Lattice gas on the square-hexagon-dodecagon lattice, with V₁, V₁′, V₂, V₄ and V₅

The infinite square-hexagon-dodecagon lattice has sites (1,−4), (3,−4), (4,−3), (4,−1), (−4,1), (3,1), (4,2), (−4,3), (1,3), (−3,4), (−1,4), (2,4), repeated with periods (5,5) and (−5,10), with metric R² = x² + xy + y². Each site has an occupation n = 0 or 1, and H = Σ V nᵢnⱼ, counting each pair once, with couplings labelled by symmetry class.

class | R² | example | pairs per site
1 | 3 | (3,1) to (4,2) | 1/2
1′ | 3 | (4,−1) to (3,1) | 1/2
2 | 4 | (3,1) to (1,3) | 1/2
4 | 9 | (3,1) to (6,1) | 1
5 | 12 | (7,−1) to (3,1) | 1/2

Bound the least energy per site E₀ at each density θ from 0 to 1/2, for (V₁, V₁′, V₂, V₄, V₅) = (4, 2, 1, 2, 1), (20, 15, 2, 18, 16) and (12, 8, −9, 1, −5).

With spatial averages θ = ⟨n⟩ and P = ⟨nᵢnⱼ⟩, the energy per site is E = (1/2)V₁P₁ + (1/2)V₁′P₁′ + (1/2)V₂P₂ + V₄P₄ + (1/2)V₅P₅. An inequality that holds in every state of a small cluster can be averaged over all the cluster's symmetry images. That makes it a linear constraint on these moments in any configuration, periodic or not. Below, a, b, c, … are the values on a cluster's sites, in order, and brackets give the classes of their pairs. Coexisting domains of two structures attain the chord between their points (θ, E). Kanamori's method proves a chord to be E₀ by writing E minus the chord as a sum of nonnegative terms.

For (4, 2, 1, 2, 1), E = 2P₁ + P₁′ + (1/2)P₂ + 2P₄ + (1/2)P₅. A search of periodic cells suggests these structures, with moments (θ, P₁, P₁′, P₂, P₄, P₅):
I: the empty lattice; (0, 0, 0, 0, 0, 0); E = 0
II: particles only at (4,−1), (1,3), with periods (5,5), (−5,10) (12-site cell); (1/6, 0, 0, 0, 0, 0); E = 0
III: particles only where x + y ≡ 2, 3 mod 5 (12-site cell); (1/3, 0, 0, 0, 0, 1/3); E = 1/6
IV: particles only at (4,−3), (3,1), (8,1), (−3,4), (2,4), (1,8), with periods (5,5), (−5,10) (12-site cell); (1/2, 0, 1/3, 0, 1/6, 1/3); E = 5/6

Chord I–II is exact, as E = 2P₁ + P₁′ + (1/2)P₂ + 2P₄ + (1/2)P₅ ≥ 0.
On the regular hexagon a (6,−2), b (4,−1), c (7,−1), d (3,1), e (6,1), f (4,2) [ab, ce, df in class 1; ac, bd, ef in 1′; ad, ae, bc, bf, cf, de in 4; af, be, cd in 5], the integer N = a+b+c+d+e+f has ⟨N⟩ = 6θ and ⟨N²⟩ = 6θ + 6P₁ + 6P₁′ + 12P₄ + 6P₅, so (N−1)(N−2) ≥ 0 gives L₁ = 1 − 6θ + 3P₁ + 3P₁′ + 6P₄ + 3P₅ ≥ 0.
Chord II–III is exact, as E − (θ − 1/6) = (1/6)L₁ + (3/2)P₁ + (1/2)P₁′ + (1/2)P₂ + P₄ ≥ 0.
On the right triangle a (4,−1), b (3,1), c (6,1) [ab in 1′; bc in 4; ac in 5], (b+c−a)(b+c−a−1) ≥ 0 gives L₂ = θ − P₁′ + P₄ − P₅ ≥ 0.
On (4,−1), (3,1), (4,2) [bc in 1; ab in 1′; ac in 4], (a+b+c−1)(a+b+c−2) ≥ 0 gives L₃ = 1 − 3θ + P₁ + P₁′ + P₄ ≥ 0.
On a (6,−2), b (4,−1), c (3,1), d (4,2) [ab, cd in 1; bc in 1′; ac, bd in 4; ad in 5], N = a+b+c+d has ⟨N⟩ = 4θ and ⟨N²⟩ = 4θ + 4P₁ + 2P₁′ + 4P₄ + 2P₅, so (N−1)(N−2) ≥ 0 gives L₄ = 1 − 4θ + 2P₁ + P₁′ + 2P₄ + P₅ ≥ 0.
Chord III–IV is exact, as E − (4θ − 7/6) = (1/6)L₂ + (1/2)L₃ + (2/3)L₄ + (1/6)P₁ + (1/2)P₂ ≥ 0.

So at chemical potential μ the ground state has θ = 1/6 for 0 < μ < 1 and θ = 1/3 for 1 < μ < 4. A linear program at fixed θ also bounds E₀, starting from the range that the one-site moment leaves each term alone (Fréchet's inequalities). The table gives its bound at the θ of II, III and IV as larger clusters are admitted, and the worst gap there, relative to the 2/3 by which IV beats a random arrangement with the same θ, which has E = 3/2.

θ | 1/6 | 1/3 | 1/2 | gap
each term alone (Fréchet) | 0 | 0 | 0 | 125%
plus L on ≤ 3 sites | 0 | 0 | 1/2 | 50%
plus L on ≤ 4 sites | 0 | 1/6 | 5/6 | 0
plus L on ≤ 6 sites | 0 | 1/6 | 5/6 | 0

For (20, 15, 2, 18, 16), E = 10P₁ + (15/2)P₁′ + P₂ + 18P₄ + 8P₅. The candidates are:
I: θ = 0, E = 0
II: θ = 1/6, E = 0
V: particles only where x + 2y ≡ 7, 8 mod 15 (12-site cell); (1/3, 0, 1/3, 0, 0, 0); E = 5/2
IV: θ = 1/2, E = 49/6

Chord I–II is exact, as E = 10P₁ + (15/2)P₁′ + P₂ + 18P₄ + 8P₅ ≥ 0.
Chord II–V is exact, as E − (15θ − 5/2) = (5/2)L₁ + (5/2)P₁ + P₂ + 3P₄ + (1/2)P₅ ≥ 0.
On the sites of L₃, (b+c−a)(b+c−a−1) ≥ 0 gives L₅ = θ + P₁ − P₁′ − P₄ ≥ 0.
On the sites of L₁, N = a+b+c+d+e+f has ⟨N⟩ = 6θ and ⟨N²⟩ = 6θ + 6P₁ + 6P₁′ + 12P₄ + 6P₅, so (N−2)(N−3) ≥ 0 gives L₆ = 1 − 4θ + P₁ + P₁′ + 2P₄ + P₅ ≥ 0.
Chord V–IV is exact, as E − (34θ − 53/6) = (5/6)L₂ + (1/2)L₅ + (53/6)L₆ + (2/3)P₁ + P₂ ≥ 0.
So θ = 1/6 for 0 < μ < 15 and θ = 1/3 for 15 < μ < 34. At θ = 1/2 the linear program's bound, with Fréchet's inequalities always kept, drops from 49/6 to 31/4 without L₂, 97/12 without L₅ and 35/6 without L₆. No other single L matters there.

For (12, 8, −9, 1, −5), E = 6P₁ + 4P₁′ − (9/2)P₂ + P₄ − (5/2)P₅. The candidates are:
I: θ = 0, E = 0
VI: particles only at (−1,−6), (7,−6), (1,−4), (3,−4), (−6,−1), (7,−1), (−4,1), (3,1), (−4,3), (1,3), (−6,7), (−1,7), with periods (15,0), (0,15) (36-site cell); (1/3, 0, 0, 1/3, 0, 1/3); E = −7/3
VII: particles only where x ≡ 2, 4 mod 5 (12-site cell); (1/2, 0, 0, 1/2, 1/2, 0); E = −7/4

On (3,1), (1,3) [in class 2], L₇ = ⟨b(1−a)⟩ = θ − P₂ ≥ 0.
On (7,−1), (3,1), (4,2) [bc in 1; ac in 4; ab in 5], (b+c−a)(b+c−a−1) ≥ 0 gives L₈ = θ + P₁ − P₄ − P₅ ≥ 0.
Chord I–VI is exact, as E + 7θ = (7/4)L₂ + (9/2)L₇ + (3/4)L₈ + (21/4)P₁ + (23/4)P₁′ ≥ 0.
Chord VI–VII is exact, as E − ((7/2)θ − 7/2) = (7/2)L₃ + (9/2)L₇ + (5/2)L₈ + (1/2)P₁′ ≥ 0.
So θ = 1/3 for −7 < μ < 7/2.

The searches whose results were kept took 0.01 s, with candidate clusters and inequalities already listed.